The second D° level of four bosons on a centre of charge 10, by projecting the repulsion

Four identical spinless bosons of unit mass and charge −1 move around a fixed charge Z = 10. In the continuum and in atomic units, H = Σᵢ(pᵢ²/2 − 10/rᵢ) + Σᵢ<ⱼ 1/rᵢⱼ. The sector D° has L = 2 and odd parity, with multiplets at E₁ ≤ E₂ ≤ …. Enclose E₂.

Bounds and ranges are rounded outwards (lower ends down, upper ends up), with the blocks' levels rounded down. The shares kept and each step's gap come from the printed numbers.

Without repulsion the orbitals lie at −50/n², and D° begins with 1s²2p3d at −118.056; 1s²2p4d at −115.625; 1s²2p5d at −114.5. So E₂ ≥ −115.625. As Z → ∞ the second level becomes 1s²2p4d. The hydrogenic Slater integrals of 1s²2p4d, in units of Z, are F⁰ = 5/8 for 1s²; F⁰ = 59/243, G¹ = 112/2187 for 1s2p; F⁰ = 121973/1953125, G² = 32192/48828125 for 1s4d; F⁰ = 14233/236196, F² = 773/59049, G¹ = 19120/1594323, G³ = 3920/531441 for 2p4d.

For a projector P on pair functions, Cauchy–Schwarz gives 1/r₁₂ ≥ P(P r₁₂ P)⁻¹P (Bazley). With a single function this replaces ⟨1/r₁₂⟩ by 1/⟨r₁₂⟩. At Z = 10 the six pairs of 1s²2p4d D° are:
pair | number | ⟨1/r₁₂⟩ | ⟨r₁₂⟩ | share kept
1s² S | 1 | F⁰ = 6.250 | 0.2188 | 73%
1s2p P° | 2 | F⁰ + G¹/3 = 2.599 | 0.5108 | 75%
1s4d D | 2 | F⁰ + G²/5 = 0.6258 | 2.106 | 76%
2p4d D° | 1 | F⁰ − F²/5 − G¹/5 + 3G³/35 = 0.5587 | 2.179 | 82%
Summed over pairs, that keeps 9.89 of a repulsion of 13.3.

Let P cover all pairs from 1s, 2p, 3d–4d, so that a boson outside this set feels no repulsion. Lower all omitted orbitals of each l to the first of them, written for instance ≥5d (Fox). This comparison Hamiltonian splits into blocks. The inner block, with all four in the set, has 27 states, starting at −106.852 and −105.480. The others have infinitely degenerate levels. Here are the lowest few, one for each symmetry of the core, which is named by its largest component:
1s²2p P° + ≥5d: −103.984 − 50/25 ≥ −105.984
1s²3d D + ≥3p: −99.044 − 50/9 ≥ −104.600
1s² S + ≥3p, ≥5d: −95.412 − 50/9 − 50/25 ≥ −102.968
The first undercuts −105.480, so E₂ ≥ −105.984.

Next we add hydrogenic shells or compact orbitals r^(l+j) exp(−20r), j = 0, 1, …, whose one-boson levels are also replaced by lower bounds. Compact (1,1) means one s and one p in all. At each step E₂ lies above the lesser of the two block columns, and below full CI in the same orbitals, all verified in interval arithmetic. Gaps are relative to 12.278, the best CI energy's rise above −115.625, and times leave out the integrals and the other moves.
step | added | states | inner block's second level | lowest other block | CI | gap | seconds | other moves tried, and their gaps
1 | 1s, 2p, 3d–4d | 27 | −105.480 | P° + ≥5d at −105.984 | −102.003 | 32% | 0.2 | –
2 | compact (1,1) | 92 | −104.342 | P° + ≥5d at −104.842 | −102.117 | 22% | 0.09 | 5d: 24%
3 | 5d | 214 | −104.435 | P° + ≥6d at −104.228 | −102.711 | 14% | 0.1 | compact (2,2,1): 17%
4 | compact (2,2,1) | 826 | −104.008 | P° + ≥6d at −103.798 | −102.882 | 9.2% | 0.3 | 3p, 6d: 9.8%
5 | 3p, 6d | 2020 | −103.883 | P° + ≥7d at −103.303 | −103.211 | 5.5% | 0.7 | compact (3,3,2,1): 6.3%; 4f: 9.2%
6 | compact (3,3,2,1) | 6530 | −103.691 | P° + ≥7d at −103.112 | −103.274 | 3.4% | 1.2 | 4p, 7d: 4.9%; 4f: 5.5%
7 | compact (5,4,3,2) | 17296 | −103.597 | P° + ≥7d at −103.020 | −103.310 | 2.3% | 3.5 | 4p, 7d: 3.0%; 4f: 3.4%
8 | compact (7,6,5,4,3) | 109404 | −103.501 | P° + ≥7d at −102.930 | −103.347 | 1.3% | 28 | 4p, 7d: 2.0%; 4f: 2.3%
Step 3 moves the limiting block's ≥5d to ≥6d, worth 50(1/25 − 1/36) = 0.611, and the bound, now set by the inner block, gains 0.407. Thus −103.501 ≤ E₂ ≤ −103.347, from step 8.

These diagnostics are uncertified, and use unrounded values. The last CI state's repulsion of 11.3 comes mainly from the pair symmetries below. The fourth column is the share that the projection misses in each step's own CI state. The last is how far the second inner level, whichever state that then is, falls if this symmetry's repulsion is dropped.
symmetry | pairs | repulsion | missed at steps 1–8 | fall
S | 1.00 | 5.94 | 27%, 6.5%, 6.5%, 3.2%, 3.2%, 2.3%, 1.8%, 1.2% | 6.02
P° | 2.00 | 4.03 | 24%, 15%, 14%, 6.7%, 3.9%, 1.8%, 1.1%, 0.52% | 4.56
D | 2.00 | 0.888 | 23%, 23%, 2.9%, 2.5%, 2.5%, 1.8%, 1.2%, 0.50% | 1.03
D° | 1.00 | 0.398 | 17%, 17%, 2.8%, 2.6%, 2.2%, 2.1%, 1.9%, 1.5% | 0.431
In all 0.11 is missed, 70% of it in S pairs, against a last gap of 0.154. Traces aside, the CI state (in brackets, the inner block's) has 1.999 (2.000) s, 1.000 (1.000) p and 1.000 (1.000) d bosons, and in unscreened orbitals it includes 50% (57%) 1s²2p4d, 36% (29%) 1s²2p5d, 6.3% (6.2%) 1s²2p3d and 3.2% (3.2%) 1s²3p4d.

A core with L = 0 and even parity can't couple with a free boson to D°. The D° continuum starts at the lowest P° level of three bosons, which a separate calculation puts in [−101.81, −101.80]. So E₂ is bound by 1.53 to 1.71. Step 8's other eigenvalues put E₁ in [−104.776, −104.611]. With the inner block's next level in place of its second, the lower bound on E₃ first clears −103.347 at step 5, with −103.303, and reaches −102.930 at step 8, which proves E₃ − E₂ ≥ 0.417.

Beyond first order, Δ = E₂ + (37/32)Z² − 1.32578Z lies in [−1.134, −0.979]. Projection and CI at other charges give:
Z = 6 (1s, 2p–3p, 3d–7d + 25 compact): E₂ in [−34.725, −34.658], Δ in [−1.055, −0.987]
Z = 18 (1s, 2p–3p, 3d–5d + 25 compact): E₂ in [−352.089, −351.680], Δ in [−1.329, −0.919]